Second-order bounds on the valence population of C in HCS⁺

HCS⁺ is linear, in the order H–C–S along z. It has C–H = 1.10 Å and C–S = 1.48 Å. Ĥ is the Coulomb Hamiltonian of 10 electrons (12 more are frozen) in 9 orbitals: 5σ² 6σ² 7σ² 2π⁴ of Hartree–Fock (RHF) in cc-pVDZ, and the 4 virtual combinations closest to the STO-3G space. Its rounded integrals define a finite-basis problem, not the continuum one. Energies are in Eh, with totals counted from E(RHF) = −435.633 Eh. The Fock levels are 5σ −1.418 (53% on S), 6σ −1.083 (52% on C), 7σ −0.897 (71% on S), 2π −0.757 (61% on S), 3π −0.140 (61% on C), 8σ 0.132 (39% on C) and 9σ 0.493 (42% on C). Percentages are uncertified weights of orbitals on atoms and, below, of vectors in excitations i → a of the RHF determinant (only the largest are listed).

ψ is the lowest of 1436 ¹A₁ states (in C₂v), and A is the valence population of C, the number of electrons in its atomic orbitals. Operators are projected on these states. Atomic orbitals are the valence STO-3G functions, projected on the active orbitals and Löwdin-orthogonalized. Enclose ⟨A⟩ in ψ with a width quadratic in the error of the trial states φ: configuration interaction truncated by excitation rank. A sharp floor under the second level may be used. Bounds are rounded outwards. Widths are taken from the printed bounds; other table entries, intermediate steps and diagnostics use unrounded values.

As exceptions, shares of the width and ratios quoted in the text come from the printed numbers. The bound s on the sine of φ's angle to ψ is rounded up.

The one-electron matrix of A has the rounded eigenvalues 0 (×5), 1 (×4). Filling the unrounded ones from either end with 5 pairs gives A₋ = 0 ≤ A ≤ A₊ = 8. The second ¹A₁ level (93% 2π → 3π), rounded down, is β = 0.164. A verified Cholesky factorization of Ĥ − β plus a rank-one term proves that only ψ lies below it (this step needs the whole matrix, and is not timed below). Let E and a be the means in φ, r = (Ĥ − E)φ, σ = ‖r‖ and f = (A − a)φ. By Temple and Eckart, the sine of φ's angle to ψ is at most s = σ/√(σ² + (β − E)²).

For x ⊥ φ, subtracting [Ĥ, |x⟩⟨φ| − |φ⟩⟨x|] from A leaves ⟨A⟩ unchanged since ψ is an eigenstate (the hypervirial theorem). In φ, the mean becomes a′ = a − 2⟨r, x⟩ and the spread ρ = ‖f − Kx‖, where K is Ĥ − E projected off φ. Splitting ψ along and across φ then puts ⟨A⟩ between a′ ∓ 2sρ + s²(A∓ − a′ ∓ 2σ‖x‖), and solving Kx ≈ f removes the term linear in s.

CISDTQ5 has E = −0.1295 and σ = 0.02986, so s = 0.02986/√(0.02986² + 0.2935²) ≈ 0.102. It has a = 3.9968, ‖f‖ = 1.053 and ⟨r, f⟩ = −0.000310. On f, K has mean 1.0699 and root mean square 1.1256, so the best multiple is x = (1.0699/1.1256²) f = 0.845 f, with ρ = 1.053×√(1 − (1.0699/1.1256)²) ≈ 0.327. With x minimizing ρ among m vectors f, Kf, …:
m | ms | ρ | ‖x‖ | a′ | 2sρ | lower | upper
0 | – | 1.05 | 0 | 3.9968 | 0.213 | 3.74 | 4.26
1 | 4 | 0.327 | 0.889 | 3.9973 | 0.0662 | 3.88 | 4.11
2 | 8 | 0.225 | 1.02 | 3.9974 | 0.0456 | 3.91 | 4.09
4 | 12 | 0.0865 | 1.21 | 3.9977 | 0.0175 | 3.93 | 4.06
8 | 18 | 0.0129 | 1.27 | 3.9977 | 0.00261 | 3.953 | 4.043
16 | 26 | 0.000305 | 1.27 | 3.9977 | 6.17×10⁻⁵ | 3.955 | 4.040

At m = 8 the bounds are 3.9977 − 0.00261 − 0.0102×(3.998 + 0.076) and 3.9977 + 0.00261 + 0.0102×(4.002 + 0.076). The two terms in ρ are then 5.8% of the width, against 82% at m = 0. The last x is 64% 2π → 3π, 8.8% 6σ → 8σ and 6.9% 2π³ → 3π³, and its largest contributions to a′ − a are 0.00012 (6σ 7σ 2π⁴ → 3π⁴ 8σ 9σ), 9.4×10⁻⁵ (7σ² 2π⁴ → 3π⁴ 9σ²) and 8.9×10⁻⁵ (5σ 7σ 2π⁴ → 3π⁴ 8σ 9σ).

Diagonalization gives 3.9976, from which these errors are counted. Each row uses the first m within 15% of its best width (before clipping to A's range), and the last column divides its width by 0.0493, the distance from RHF's 3.9483 to the uncertified true 3.9976 (A₋ or A₊ marks a bound no better than that):
φ | dimension | σ | s | error of a | of the last a′ | width at m = 0 | m used | lower | upper | relative width
RHF | 1 | 0.455 | 0.941 | −0.049 | 0.061 | 8.0 | 1 | A₋ | A₊ | 160
CISD | 78 | 0.174 | 0.525 | 0.015 | −0.0023 | 4.6 | 4 | 2.6 | 5.4 | 57
CISDT | 298 | 0.157 | 0.484 | −0.016 | 0.0014 | 4.1 | 4 | 2.8 | 5.2 | 49
CISDTQ | 751 | 0.0460 | 0.156 | 0.0040 | −0.00017 | 0.86 | 8 | 3.89 | 4.11 | 4.5
CISDTQ5 | 1163 | 0.0299 | 0.102 | −0.00087 | 8.0×10⁻⁶ | 0.52 | 8 | 3.953 | 4.043 | 1.8
CISDTQ56 | 1380 | 0.00608 | 0.0207 | 8.5×10⁻⁵ | −1.4×10⁻⁶ | 0.091 | 16 | 3.9959 | 3.9994 | 0.071

From CISD to CISDTQ56, s falls 25-fold, the plain width 51-fold and the corrected one 800-fold. The RHF value, 3.94834, is first excluded by CISDTQ5, and CISDTQ56 proves that correlation in this space raises ⟨A⟩ by 0.0475 to 0.0511. The net charge on C, 4 − ⟨A⟩, lies in [0.0006, 0.0041]. Of the uncertified shift, 0.0493, changes of occupation (chiefly 6σ −0.021, 7σ −0.020, 2π −0.144, 3π +0.152 and 8σ +0.028) supply 0.0335. The other 0.0158 is off-diagonal, A_pq times the density matrix, with its largest terms from 2π–3π (4×0.488×0.0330 ≈ 0.064), 5σ–8σ (2×0.349×(−0.0205) ≈ −0.014) and 7σ–9σ (2×0.307×(−0.0172) ≈ −0.011).

Changing C–H from 1.10 Å, with new orbitals, CISDTQ56 gives:
C–H | RHF | range | s | m | ρ | a′ | lower | upper
1.00 Å | 3.938 | [0, 8] | 0.019 | 16 | 0.00028 | 3.9906 | 3.9892 | 3.9921
1.30 Å | 3.98 | [0, 8] | 0.025 | 16 | 0.00025 | 4.0167 | 4.0143 | 4.0191
1.50 Å | 4.018 | [0, 8] | 0.028 | 16 | 0.00021 | 4.0359 | 4.0328 | 4.0390
1.80 Å | 4.079 | [0, 8] | 0.032 | 16 | 0.00036 | 4.0530 | 4.0488 | 4.0571

So ⟨A⟩ rises at each step from 1.00 Å to 1.80 Å.